A donor in a parabolic dot

The confinement has ω_x = 0.1, ω_y = 1 and ω_z = 2. In effective atomic units and without spin, H = ½p² + 0.005x² + ½y² + 2z² − 1/r. Enclose E, the lowest level with even parity under x → −x, odd parity under y → −y and odd parity under z → −z, in the 3D continuum.

Bounds, including intermediate ones, are rounded outwards (lower ones down, upper ones up), and each ε up to which W ≥ 0 is proved is rounded down. Gaps and percentages come from the printed numbers.

Expanded, H = H₀ − 1/r with H₀ = ½p² + 0.005x² + ½y² + 2z². Its normal modes have Ω = 0.1 along x; Ω = 1 along y, with one quantum of 1 for the odd parity; Ω = 2 along z, with one quantum of 2 for the odd parity. So its spectrum in the sector starts at E₀ = 4.55.

Dropping the harmonic terms leaves the Coulomb level n = 3, so E ≥ −1/18. Giving 0.075p² to the attraction puts its level n = 3 at −(1/18)/0.15. Then H₀ − 0.075p² starts at 4.55·√0.85 ≥ 4.1948. Together, E ≥ 3.8244. From above, the trial function r² e^(−λr) with nℓ, abs(m) = 3d, 1 has ⟨H⟩ = 0.5λ² − (1/3)λ + 15.01/λ², and λ = 2.4 gives E ≤ 4.6860.

To prove E ≥ ε, show that H − ε has no negative eigenvalue. For a share t of the kinetic energy, write H − ε = [t(p² + λ²)/2 − 1/r] + W. The bracket is diagonal in the Sturmians, which are Coulomb functions with the common exponent λ and ⟨1/r⟩ = 1. Its entries are tλn − 1, with n = radial nodes + ℓ + 1, so only the first few are negative. If W ≥ 0, then W ≥ WP(PWP)⁻¹PW for any projector P (Aronszajn), and with P on a few Sturmians that leaves a finite matrix. For one function φ, with w = ⟨s, Wφ⟩ on each Sturmian s, the determinant changes sign, so that one negative eigenvalue is lifted, if ⟨φ, Wφ⟩ + Σw²/(tλn − 1) < 0. Sturmians left out of a table have w = 0.

Take t = 0.098, λ = 3 and ε = 3.87. Then H₀ − 0.049p² starts at 4.55·√0.902 ≥ 4.3213. That is at least ε + tλ²/2 = 4.311, so W ≥ 0. For the single Sturmian φ with nℓ, abs(m) = 3d, 1,
  Wφ = [8.118/r − 8.37 + 0.005x² + ½y² + 2z²]φ.
The table has each operator's element between s and φ at λ = 1. By scaling, w is their sum with the weights −8.37/3 = −2.79, 0.005/3³ ≈ 1.85185e-4, 0.5/3³ ≈ 0.0185185 and 2/3³ ≈ 0.0740741, plus 8.118 for s = φ.
s (nℓ, abs(m)) | overlap | x² | y² | z² | w | tλn − 1 | w²/(tλn − 1)
3d, 1 | 3 | 6 | 18 | 18 | 1.4158 | −0.118 | −16.987
4d, 1 | −√6/2 | −3√6 | −9√6 | −9√6 | 1.3744 | 0.176 | 10.733
5d, 1 | 0 | 6√21/7 | 18√21/7 | 18√21/7 | 1.0918 | 0.47 | 2.5362
5g, 3 | 0 | 15√2/2 | −15√2/2 | 0 | −0.19445 | 0.47 | 0.080449
5g, 1 | 0 | −15√14/14 | −45√14/14 | 30√14/7 | 0.96437 | 0.47 | 1.9787
6d, 1 | 0 | −3√14/14 | −9√14/14 | −9√14/14 | −0.22287 | 0.764 | 0.065014
6g, 3 | 0 | −3√5/2 | 3√5/2 | 0 | 0.061492 | 0.764 | 0.00495
6g, 1 | 0 | 3√35/14 | 9√35/14 | −6√35/7 | −0.30496 | 0.764 | 0.12173
The last column and ⟨φ, Wφ⟩ = 1.4158 add up to −0.051 < 0. That lifts the bracket's only negative entry, so E ≥ 3.87.

Now P takes all Sturmians with n ≤ N. The upper bound is Rayleigh–Ritz's in the same shells, with its own λ, and both are checked in interval arithmetic.
N | functions | λ | t | lower | upper | gap/binding | seconds, given λ
3 | 1 | 2.7 | 0.111 | 3.885 | 4.69 | 1.4 | 0.01
4 | 2 | 3.5 | 0.078 | 3.891 | 4.49 | 1.0 | 0.01
5 | 5 | 2.9 | 0.096 | 3.922 | 4.13 | 0.36 | 0.01
7 | 14 | 2.9 | 0.093 | 3.941 | 4.015 | 0.13 | 0.01
9 | 30 | 4 | 0.0572 | 3.958 | 3.988 | 0.052 | 0.02
12 | 70 | 4 | 0.0564 | 3.9683 | 3.9748 | 0.011 | 0.04
16 | 168 | 4 | 0.0561 | 3.97066 | 3.97155 | 0.0015 | 0.1
22 | 440 | 4 | 0.05616 | 3.971041 | 3.971084 | 7.4e-5 | 1
The binding energy obeys 0.578916 ≤ E₀ − E ≤ 0.578959, and relative gaps use its lower end. The earlier lower bounds fall short of the best upper one by 696% (free atom), 25% (shared kinetic energy) and 17% (one-function projection).

Keeping only the lowest angular momenta, at N = 16 and the same λ, with t searched afresh:
max ℓ | its weight in ψ at N = 22 (uncertified) | lower | upper
2 | 0.7694 | 3.900 | 4.39
4 | 0.1780 | 3.941 | 4.067
6 | 0.0396 | 3.958 | 4.001
8 | 0.0096 | 3.9664 | 3.9811
10 | 0.0025 | 3.9692 | 3.9747

At N = 16 and λ = 4, a small t leaves more Sturmians with tλn < 1, and a large t makes W ≥ 0 fail sooner:
t | 1/(tλ) | W ≥ 0 is proved up to ε = | lower
0.006 | 41.7 | 4.4883 | none found
0.01 | 25.0 | 4.4471 | none found
0.03 | 8.33 | 4.2412 | 3.9624
0.0561 | 4.46 | 3.9717 | 3.97066
0.11 | 2.27 | 3.4124 | 3.412

The best Ritz function's moments (uncertified), with the first trial's in brackets, are ⟨1/r⟩ ≈ 0.638 (0.800), ⟨x²⟩ ≈ 1.43 (0.347), ⟨y²⟩ ≈ 1.37 (1.04) and ⟨z²⟩ ≈ 0.727 (1.04).

Other levels, bounded the same way:
sector | level | lower | upper | level − E ≥ | ≤
even in x, even in y, even in z | 1 | 0.35921 | 0.35932 | −3.61188 | −3.61172
even in x, even in y, odd in z | 1 | 2.77380 | 2.77383 | −1.19729 | −1.19721
odd in x, even in y, even in z | 1 | 1.21321 | 1.21373 | −2.75788 | −2.75731

Varying a factor on the confining frequencies:
factor | E₀ | binding at least | at most
0.3 | 1.365 | 0.33981 | 0.33982
0.7 | 3.185 | 0.49360 | 0.49366
1 | 4.55 | 0.57891 | 0.57896
1.4 | 6.37 | 0.67350 | 0.67377